Making a bootstrap see the offset charge of a loop of four Josephson junctions

Superconducting islands 1, 2 and 3 and the ground, 0, are joined by the junctions 1–2 (area 0.5), 1–3 (flux phase π), 2–0 and 3–0. A junction of the default area, 1, has capacitance C and Josephson energy 0.5, in units of e²/2C. A further capacitance 0.5C joins each of 1–2 and 2–3. H = 4(n − g)ᵀc⁻¹(n − g) + V, where c is the capacitance matrix in units of C, nⱼ = −i ∂/∂φⱼ counts Cooper pairs, with no cut-off, the offset charges are g = (0.5, 0.5, 0.25), and
  V = −0.5 cos φ₂ − 0.5 cos φ₃ + 0.5 cos(φ₁ − φ₃) − 0.25 cos(φ₁ − φ₂).
Bound the ground energy E₀.

Bounds, including those on the charging energy, ε and the shift, are rounded outwards (lower ones down, upper ones up). Gaps and percentages come from the printed numbers.

Here c = [2, −1, −1; −1, 2.5, −0.5; −1, −0.5, 2.5], so the charging energy at g = 0 is (12n₁² + 12n₁n₂ + 12n₁n₃ + 8n₂² + 8n₂n₃ + 8n₃²)/3. With the offsets it is (12n₁² + 12n₁n₂ + 12n₁n₃ + 8n₂² + 8n₂n₃ + 8n₃² − 21n₁ − 16n₂ − 14n₃ + 11)/3. With uⱼ = exp(iφⱼ), n − g has the same commutators as n, so squares alone can't prove more than the ground energy at g = 0. But charges are integers, which makes each of these products P nonnegative:
  n₁(n₁ − 1), n₂(n₂ − 1), n₃(n₃ − 1), (n₁ + n₂ − 1)(n₁ + n₂ − 2), (n₁ + n₃)(n₁ + n₃ − 1), (n₂ + n₃)(n₂ + n₃ − 1), (n₁ − n₃)(n₁ − n₃ − 1), (n₁ − n₂)(n₁ − n₂ − 1), (n₂ − n₃)(n₂ − n₃ − 1), (n₁ + n₂ + n₃ − 1)(n₁ + n₂ + n₃ − 2)

Subtracting
  1.2n₁(n₁ − 1) + 0.9n₂(n₂ − 1) + 0.2n₃(n₃ − 1) + 0.3(n₁ + n₂ + n₃ − 1)(n₁ + n₂ + n₃ − 2)
leaves the charging energy (75n₁² + 102n₁n₂ + 102n₁n₃ + 44n₂² + 62n₂n₃ + 65n₃² − 147n₁ − 106n₂ − 107n₃ + 92)/30, which is at least 0.6074 for all real n. Its offset can only raise the energy, so E₀ ≥ 0.6074 + min ε, where ε is the local energy of any exp F under (75n₁² + 102n₁n₂ + 102n₁n₃ + 44n₂² + 62n₂n₃ + 65n₃²)/30 + V. Take
  F = 0.23 cos φ₂ + 0.19 cos φ₃ − 0.25 cos(φ₁ − φ₃) + 0.19 cos(φ₁ − φ₂)
  ∂₁F = 0.25 sin(φ₁ − φ₃) − 0.19 sin(φ₁ − φ₂)
  ∂₂F = −0.23 sin φ₂ + 0.19 sin(φ₁ − φ₂)
  ∂₃F = −0.19 sin φ₃ − 0.25 sin(φ₁ − φ₃)
  ε = (−76628 + 19418 cos φ₁ − 97600 cos φ₂ − 53000 cos φ₃ + 110000 cos(φ₁ − φ₃) − 85400 cos(φ₁ − φ₂) + 23276 cos 2φ₂ + 27094 cos(φ₂ + φ₃) − 23294 cos(φ₂ − φ₃) + 23465 cos 2φ₃ − 23000 cos(φ₁ + φ₂ − φ₃) − 13300 cos(φ₁ − 2φ₃) + 14440 cos(φ₁ − φ₂ + φ₃) + 8560 cos(φ₁ − φ₂ − φ₃) − 6118 cos(φ₁ − 2φ₂) + 23750 cos(2φ₁ − 2φ₃) − 3800 cos(2φ₁ − φ₂ − φ₃) + 6137 cos(2φ₁ − 2φ₂))/600000
A sum of squares proves ε ≥ −0.47, so E₀ ≥ 0.1374. On the charge states (0, 0, 1), (0, 1, 0), (1, 0, −1), (1, 0, 0), (1, 0, 1), (1, 1, 0),
  H = [5/3, 0, 0, 0.25, 0, 0; 0, 1, 0, −0.125, 0, 0; 0, 0, 4, −0.25, 0, 0; 0.25, −0.125, −0.25, 2/3, −0.25, −0.25; 0, 0, 0, −0.25, 8/3, 0; 0, 0, 0, −0.25, 0, 2],
and the vector (−0.21, 0.25, 0.07, 1, 0.12, 0.17) gives E₀ ≤ 0.495.

Level L imposes ⟨O†O⟩ ≥ 0 on products of up to L of V's exponentials, or up to L − 1 and one charge, and ⟨O†PO⟩ ≥ 0 on products of up to L − 1. The duals are checked exactly. The gap is the distance to the best upper bound, relative to the shift E₀(g) − E₀(0) ≈ 0.606.

L | free moments | lower bound without P | with P | gap | seconds
1 | 38 | −0.27 | 0.20 | 0.43 | 0.07
2 | 340 | −0.1489 | 0.4518 | 0.010 | 7

A trial state with all |nⱼ| ≤ 9 gives E₀ ≤ 0.4581. At g = 0, the last bound without P and a similar trial state put E₀(0) in [−0.1489, −0.1476], so the shift lies in [0.5994, 0.6070]. At level 2 the heaviest term with P is about 1.1 O†PO, with P = n₁(n₁ − 1) and O ≈ 1 + 0.1u₂ + 0.1u₁u₃⁻¹, rounded to tenths and without any smaller terms.

kept at level 2 (selected cases) | lower bound | part of the full gain
no P | −0.1489 | 0%
only ⟨P⟩ ≥ 0 | 0.3574 | 84.3%
only single islands' P | 0.4229 | 95.2%
only P = n₁(n₁ − 1) | 0.2278 | 62.7%
only P = n₂(n₂ − 1) | 0.1677 | 52.7%
only P = n₃(n₃ − 1) | −0.0583 | 15.1%
only P = (n₁ + n₂ − 1)(n₁ + n₂ − 2) | −0.1489 | 0%
only P = (n₁ + n₃)(n₁ + n₃ − 1) | −0.0546 | 15.7%
only P = (n₂ + n₃)(n₂ + n₃ − 1) | −0.0929 | 9.3%
only P = (n₁ + n₂ + n₃ − 1)(n₁ + n₂ + n₃ − 2) | −0.0386 | 18.4%
everything | 0.4518 | 100%

The last optimum without P has ⟨n⟩ = g, and its least ⟨P⟩ is ⟨n₁(n₁ − 1)⟩ = −0.23, which no integer charge allows.

As the first offset varies, with the products P shifted to follow it:

g₁ | E₀, from level 2 and a trial state
0 | [0.2893, 0.2945]
0.2 | [0.2862, 0.2900]
0.4 | [0.4888, 0.4987]
0.6 | [0.3984, 0.4034]
0.8 | [0.3948, 0.4011]